Weighted cluster bounds for the Hubbard model on a chain with four-rings and five sites per cell at n = 1

Spin-½ electrons move on an infinite one-dimensional lattice with sites A, B, C, D and E in each cell. Each cell's bonds, with the far end's cell offset in brackets, are of four types:
  α: A–C
  β: B–C, C–E
  γ: B–D, D–E
  δ: B–E(1)
Coordination numbers are 1 for A, 3 for B, C and E, and 2 for D.

  H = −Σ_bonds t T_ij + Σ_sites (U/2) q_i²,

with T_ij = Σ_σ (c†_iσ c_jσ + h.c.) and q_i = n_i − 1. Here t = 1 and U = 12. There is n = 1 electron per site, and e is the ground-state energy per site. How well do clusters of 2 to 7 sites, and stars, bound e from below?

Bounds are rounded outwards (lower ones down, upper ones up), and levels are rounded down unless marked “about”. Gaps and percentages come from the printed numbers.

Single bonds. Sharing each site's terms equally among its bonds writes H as a sum of two-site operators h.
  α, 1 per cell (1 = A, 2 = C): h = −T_12 + 6 q_1² + 2 q_2². With N = 0 to 4 electrons the lowest levels are 8, 4 − √5 ≥ 1.7639, 4 − 2√5 ≥ −0.4722, 4 − √5 ≥ 1.7639 and 8.
  β, 2 per cell (1 = B, 2 = C): h = −T_12 + 2(q_1² + q_2²). The levels are 4, 1, 2 − 2√2 ≥ −0.8285, 1 and 4.
  γ, 2 per cell (1 = B, 2 = D): h = −T_12 + 2 q_1² + 3 q_2². The levels are 5, 2.5 − 0.5√5 ≥ 1.3819, 2.5 − 0.5√41 ≥ −0.7016, 2.5 − 0.5√5 ≥ 1.3819 and 5.
  δ, 1 per cell (1 = B, 2 = E): the same h as β.
The minima add, so e ≥ [−0.4722 + 2 × (−0.8285) + 2 × (−0.7016) − 0.8285]/5 ≥ −0.8722.

Stars. Give each site its own terms and half of each of its bonds. Its neighbours then enter through a single orbital 2, with hopping ½√(Σt²).
  A: Σt² = 1², so h = −0.5 T_12 + 6 q_1², with lowest level 3 − √10 ≥ −0.1623 at N = 2.
  B and E: Σt² = 3 × 1², so h = −√0.75 T_12 + 6 q_1², with lowest level 3 − 2√3 ≥ −0.4642 at N = 2.
  C: Σt² = 3 × 1², so h = −√0.75 T_12 + 6 q_1², with lowest level 3 − 2√3 ≥ −0.4642 at N = 2.
  D: Σt² = 2 × 1², so h = −√0.5 T_12 + 6 q_1², with lowest level 3 − √11 ≥ −0.3167 at N = 2.
So e ≥ [−0.1623 + 2 × (−0.4642) − 0.4642 − 0.3167]/5 ≥ −0.3744.

Upper bounds come from trial states. Uncorrelated sites, filled at random so as to minimize just the on-site terms, have energy 0. A Hartree–Fock state in a doubled cell (local spins up to 0.49, hardly any net spin) gives e ≤ −0.19680. Matrix-product states of bond dimension 16, 40 and 100 give e ≤ −0.24260, −0.24959 and −0.24995. A gap is the distance from a lower bound to −0.24995, relative to the energy 0.24995 gained over the uncorrelated sites.

Anderson's clusters. Averaging a ground state over the lattice's symmetries keeps its energy and gives equivalent terms equal means. The equivalent sites are B ~ E. So if a cluster operator h has the same total coefficient, for each type of term, as one cell of H, then 5e = ⟨h⟩, which is at least the lowest level λ of h over all sectors of particle number and Sᶻ. Particle–hole symmetry makes a chemical potential unnecessary. A cluster's means refer to the lowest state of h, or to a mixture if there are several. Several clusters (I, II, …) may share h, and then their λ add. In equal sharing, each of them counts once for every symmetric copy that it has per cell. The table gives the lower bound on e when each total is shared equally, and when the shares are optimized. Sites are named by position, so B1 is site B of cell 1.
row | sites | shape | bonds | largest sector | equal weights | optimized | gap | seconds
(a) | A0 B0 C0; B0 D0 E1; B0 C0 D0 | path; path; path | 1α 1β; 1γ 1δ; 1β 1γ | 9 | −0.51889 | −0.46970 | 88% | 0.1
(b) | A0 B0 C0; B0 D0 E1; B0 D0 E0 | path; path; path | 1α 1β; 1γ 1δ; 2γ | 9 | −0.57439 | −0.51439 | 106% | 0.1
(c) | B0 C0 D0 E1; A0 B0 C0 E0; B0 C0 D0 E0 | star; star; 4-ring | 1β 1γ 1δ; 1α 2β; 2β 2γ | 36 | −0.42457 | −0.30862 | 23% | 0.2
(d) | A0 B0 C0 D0 E1; A0 B0 C0 D0 E0 | tree; 4-ring, one dangling site | 1α 1β 1γ 1δ; 1α 2β 2γ | 100 | −0.36260 | −0.29522 | 18% | 0.3
(e) | A0 B0 C0 D0 E0 E1 | 4-ring, two dangling sites | 1α 2β 2γ 1δ | 400 | −0.32142 | −0.27027 | 8.1% | 0.3
(f) | B0 A1 B1 C1 D1 E1 E2 | 4-ring, three dangling sites | 1α 2β 2γ 2δ | 1225 | −0.30374 | −0.25777 | 3.1% | 0.6
Optimized, (d) with 5 sites beats every equal-weight row.

Number the sites as listed, from 1. Row (a) has bonds α 13, β 23 in I, γ 12, δ 13 in II and β 12, γ 13 in III. Its optimized weights round to
  h on I = −T_13 − 0.95 T_23 + 6 q_1² − 0.23 q_2² + 5.96 q_3².
  h on II = −0.99 T_12 − T_13 + 6.19 q_1² − 0.23 q_3² + 3.06 q_2².
  h on III = −1.05 T_12 − 1.01 T_13 + 6.27 q_1² + 0.04 q_2² + 2.94 q_3².
With 0, 1, 2, … electrons the lowest levels are about 11.73, 4.69, −0.701, −0.706, −0.701, 4.69, 11.73 on I; 9.02, 2.41, −0.807, −0.805, −0.807, 2.41, 9.02 on II; 9.25, 2.54, −0.58, −0.838, −0.58, 2.54, 9.25 on III. The proved minima give e ≥ [−0.70644 − 0.80728 − 0.83763]/5 = −0.47027. A separate certificate, not shown, has less rounded coefficients, and its own minima over all particle numbers give −0.46970.

Row (d) has bonds α 13, β 23, γ 24, δ 25 in I and α 13, β 23 35, γ 24 45 in II. Its optimized weights round to
  h on I = −0.21 T_13 − 0.95 T_23 − 1.05 T_24 − T_25 + 1.31 q_1² + 11.02 q_2² + 0.2 q_5² + 1.18 q_3² + 1.37 q_4².
  h on II = −0.79 T_13 − 1.05(T_23 + T_35)/2 − 0.95(T_24 + T_45)/2 + 4.69 q_1² + 0.78(q_2² + q_5²)/2 + 4.82 q_3² + 4.63 q_4².
The levels are about 15.08, 3.77, 1.92, 0.54, −0.51, −0.781, −0.51, 0.54, 1.92, 3.77, 15.08 on I; 14.92, 9.31, 4.56, 0.30, −0.38, −0.695, −0.38, 0.30, 4.56, 9.31, 14.92 on II. The proved minima give e ≥ [−0.78077 − 0.69533]/5 = −0.29522.

Row (e) has bonds α 13, β 23 35, γ 24 45, δ 26. Its optimized weights round to
  h = −T_13 − 1.42 T_23 − 0.58 T_35 − 1.47 T_24 − 0.53 T_45 − T_26 + 6 q_1² + 11.55 q_2² + 0.58 q_5² − 0.13 q_6² + 6 q_3² + 6 q_4².
The levels are about 30.00, 17.69, 10.45, 4.41, −0.73, −1.346, −1.351, −1.346, −0.73, 4.41, 10.45, 17.69, 30.00. The proved minimum gives e ≥ −1.35135/5 = −0.27027.

Row (f) has bonds α 24, β 34 46, γ 35 56, δ 16 37. In its certificate, h is the sum over rows of the coefficient times the average of the operators.
operators | equal share | mean at equal shares (uncertified) | optimized coefficient, rounded
q_i² on B and E, total 12:
  q_1², q_7² | 1/2 | 0.02 | −0.03
  q_3², q_6² | 1/2 | 0.07 | 12.03
The terms that leave no choice add −T_24 − 2(T_34 + T_46)/2 − 2(T_35 + T_56)/2 − (T_16 + T_37)/2 + 6 q_2² + 6 q_4² + 6 q_5².
The levels are about 30.00, 21.84, 14.50, 8.42, 3.41, −1.21, −1.280, −1.289, −1.280, −1.21, 3.41, 8.42, 14.50, 21.84, 30.00. The proved minimum gives e ≥ −1.28883/5 ≥ −0.25777. Equal weights let ⟨q_3²⟩ exceed ⟨q_1²⟩ by 0.05, and the optimum brings both to about 0.05.

Reweighting (f) gains 0.04597, or 85% of its gap at equal weights.

The gap 0.00782 of (f) splits among the terms of H by the difference of their uncertified means:
term | coefficient per site | mean in the bound | in the best trial state | part of the gap
T_ij on α bonds | −0.2 | 0.5237 | 0.5243 | −0.0001
T_ij on β bonds | −0.4 | 0.3379 | 0.3289 | 0.0036
T_ij on γ bonds | −0.4 | 0.4368 | 0.4250 | 0.0047
T_ij on δ bonds | −0.2 | 0.4315 | 0.3794 | 0.0104
q_i² on A | 1.2 | 0.0219 | 0.0218 | −0.0001
q_i² on B and E | 2.4 | 0.0481 | 0.0453 | −0.0067
q_i² on C | 1.2 | 0.0483 | 0.0469 | −0.0017
q_i² on D | 1.2 | 0.0364 | 0.0345 | −0.0023

Result: −0.25777 ≤ e ≤ −0.24995, a gap of 3.1%. The lower bound comes from row (f), as worked above. The best mean-field energy found, −0.19680, is too high by 0.05315 to 0.06097.